One electron on the bare nuclei of C₃H₇F (SMILES CCCF)

The 11 nuclei of C₃H₇F are fixed by this idealized Z-matrix, in bohr and degrees:
C1
C2 C1 2.85
C3 C2 2.85 C1 112
F4 C3 2.55 C2 109 C1 65
H5 C1 2.05 C2 111 C3 −60
H6 C1 2.05 C2 110 C3 180
H7 C1 2.05 C2 111 C3 60
H8 C2 2.05 C1 109 H5 60
H9 C2 2.05 C1 109 H5 180
H10 C3 2.05 C2 111 C1 180
H11 C3 2.05 C2 112 C1 −55
One nonrelativistic electron in ℝ³ has H = −½Δ − Σ Zᵢ/rᵢ in atomic units. We enclose the deepest levels of this ion, C₃H₇F³³⁺.

Bounds are rounded outwards (lower ones down, upper ones up). Percentages come from the printed numbers.

Near a nucleus Z, the other 10 attract by Φ + U₁ + U₂ + …, where the multipole Uₗ has the angular mean square (Mₗrˡ)²/(2l+1), so M₁ is the field. Its 1s level should be near e = −Z²/2 − Φ. Distances are shown rounded, but all sums use them unrounded.
C1: Φ = 6/2.85 + 6/4.73 + 9/5.47 + 3×1/2.05 + 2×1/4.02 + 1/6.51 + 1/5.18 ≈ 7.328, so e ≈ −25.328. The fields, 0.74 from C2, 0.30 from F4, 0.27 from C3, 0.24 from H5 and 6 more, combine to M₁ = 1.11; M₂ = 0.225 and M₃ = 0.196.
C2: Φ = 2×6/2.85 + 9/4.40 + 3×1/4.06 + 1/4.04 + 2×1/2.05 + 1/4.09 ≈ 8.462, so e ≈ −26.462. The fields, 0.74 from C1, 0.74 from C3, 0.46 from F4, 0.24 from H8 and 6 more, combine to M₁ = 1.04; M₂ = 0.232 and M₃ = 0.230.
C3: Φ = 6/4.73 + 6/2.85 + 9/2.55 + 2×1/5.22 + 1/6.50 + 2×1/4.003 + 2×1/2.05 ≈ 8.917, so e ≈ −26.917. The fields, 1.4 from F4, 0.74 from C2, 0.27 from C1, 0.24 from H10 and 6 more, combine to M₁ = 1.30; M₂ = 0.379 and M₃ = 0.326.
F4: Φ = 6/5.47 + 6/4.40 + 6/2.55 + 1/4.95 + 1/7.31 + 1/6.24 + 1/4.80 + 1/6.14 + 1/3.66 + 1/3.74 ≈ 6.224, so e ≈ −46.724. The fields, 0.92 from C3, 0.31 from C2, 0.20 from C1, 0.075 from H10 and 6 more, combine to M₁ = 1.53; M₂ = 0.421 and M₃ = 0.142.

Cutting space into disjoint balls and their exterior, with Neumann conditions, lowers every level. For a nucleus alone in a ball of radius d, the slopes of hydrogen's regular s and p solutions at Zd give floors, in units of Z²: F (d = 1.2) has its first two levels above −0.501×81 and −0.136×81; C (d = 0.9) has its first two levels above −0.504×36 and −0.183×36; H (d = 0.6) has no level under −2.557. In F4's ball the others attract by at most Σ Z/(distance − 1.2) ≈ 6/4.27 + 6/3.20 + 6/1.35 + 1/3.75 + 1/6.11 + 1/5.04 + 1/3.60 + 1/4.94 + 1/2.46 + 1/2.54, which rounds up to 9.7. The exterior's potential is harmonic, so it is lowest on some ball's surface. For each ball, here are that attraction, the floors under its first two levels, and the floor under the potential on its surface.
ball | others | first | second | surface
C1 | 10.3 | −28.5 | −16.9 | −17.0
C2 | 12.1 | −30.3 | −18.7 | −18.8
C3 | 13.2 | −31.4 | −19.8 | −19.9
F4 | 9.7 | −50.3 | −20.8 | −17.2
H11 (the worst H) | 11.5 | −14.1 | – | −13.2
So at most 4 levels lie under ρ = −20.8, set by F4's second level, and the ground energy is at least −50.3, against −578 for the united atom.

With that count, Temple's lower bound lies about σ²/(−20.8 − e) under the energy of a trial function with variance σ². A plain 1s has σ² ≈ M₁²/Z² + 9M₂²/2Z⁴ + 45M₃²/Z⁶. The factor 1 + Σ Uₗ(1/(lZ²) + r/((l+1)Z)), over l ≤ L, cancels those multipoles and gains about 9M₁²/4Z⁴ + 15M₂²/2Z⁶ + 525M₃²/8Z⁸.
C1: σ² ≈ 1.11²/36 + 0.225²/288 + 0.196²/1037 ≈ 0.034, and with every remainder bounded it is at most 0.035, costing 0.035/4.53 = 0.0077. Polarizing gains 0.0021 + 8.1×10⁻⁶ + 1.5×10⁻⁶, and leaves σ² ≤ 0.00040, 0.00011, 5.6×10⁻⁵ for L = 1, 2, 3.
C2: σ² ≈ 1.04²/36 + 0.232²/288 + 0.230²/1037 ≈ 0.030, and with every remainder bounded it is at most 0.031, costing 0.031/5.66 = 0.0055. Polarizing gains 0.0019 + 8.7×10⁻⁶ + 2.1×10⁻⁶, and leaves σ² ≤ 0.00033, 0.00011, 4.1×10⁻⁵ for L = 1, 2, 3.
C3: σ² ≈ 1.30²/36 + 0.379²/288 + 0.326²/1037 ≈ 0.048, and with every remainder bounded it is at most 0.048, costing 0.048/6.12 = 0.0078. Polarizing gains 0.0029 + 2.3×10⁻⁵ + 4.2×10⁻⁶, and leaves σ² ≤ 0.00082, 0.00024, 0.00011 for L = 1, 2, 3.
F4: σ² ≈ 1.53²/81 + 0.421²/1458 + 0.142²/11810 ≈ 0.029, and with every remainder bounded it is at most 0.030, costing 0.030/25.9 = 0.0012. Polarizing gains 0.00080 + 2.5×10⁻⁶ + 3.1×10⁻⁸, and leaves σ² ≤ 0.00016, 7.3×10⁻⁶, 5.0×10⁻⁶ for L = 1, 2, 3.

Lehmann's method treats the 4 functions together: if (H−λ)(H−ρ) is negative on the span of m of them, m levels lie between λ and ρ. Terms between sites are bounded by Cauchy–Schwarz. This and Ritz's upper bounds take 0.5 s of interval arithmetic. The table has each level's enclosure without polarization, its widths before rounding as L grows, and the best enclosure.
level | near | L=0 | widths at L=1, 2, 3 | best | width/Φ
1 | F4 | [−46.7253, −46.7241] | 6×10⁻⁶, 3×10⁻⁷, 2×10⁻⁷ | [−46.7249261, −46.7249258] | 5×10⁻⁶%
2 | C3 | [−26.9247, −26.9168] | 0.0001, 4×10⁻⁵, 2×10⁻⁵ | [−26.91980, −26.91978] | 0.0002%
3 | C2 | [−26.4677, −26.4622] | 6×10⁻⁵, 2×10⁻⁵, 8×10⁻⁶ | [−26.464137, −26.464129] | 9×10⁻⁵%
4 | C1 | [−25.3354, −25.3276] | 9×10⁻⁵, 2×10⁻⁵, 1×10⁻⁵ | [−25.32979, −25.32977] | 0.0003%

The C levels spread over at least 1.58, from C3 up to C1. To more digits C3's e is in [−26.9168285, −26.9168284], so level 2 lies between 0.00295 and 0.00298 below it. The balls' −50.3 was 7.7% too low.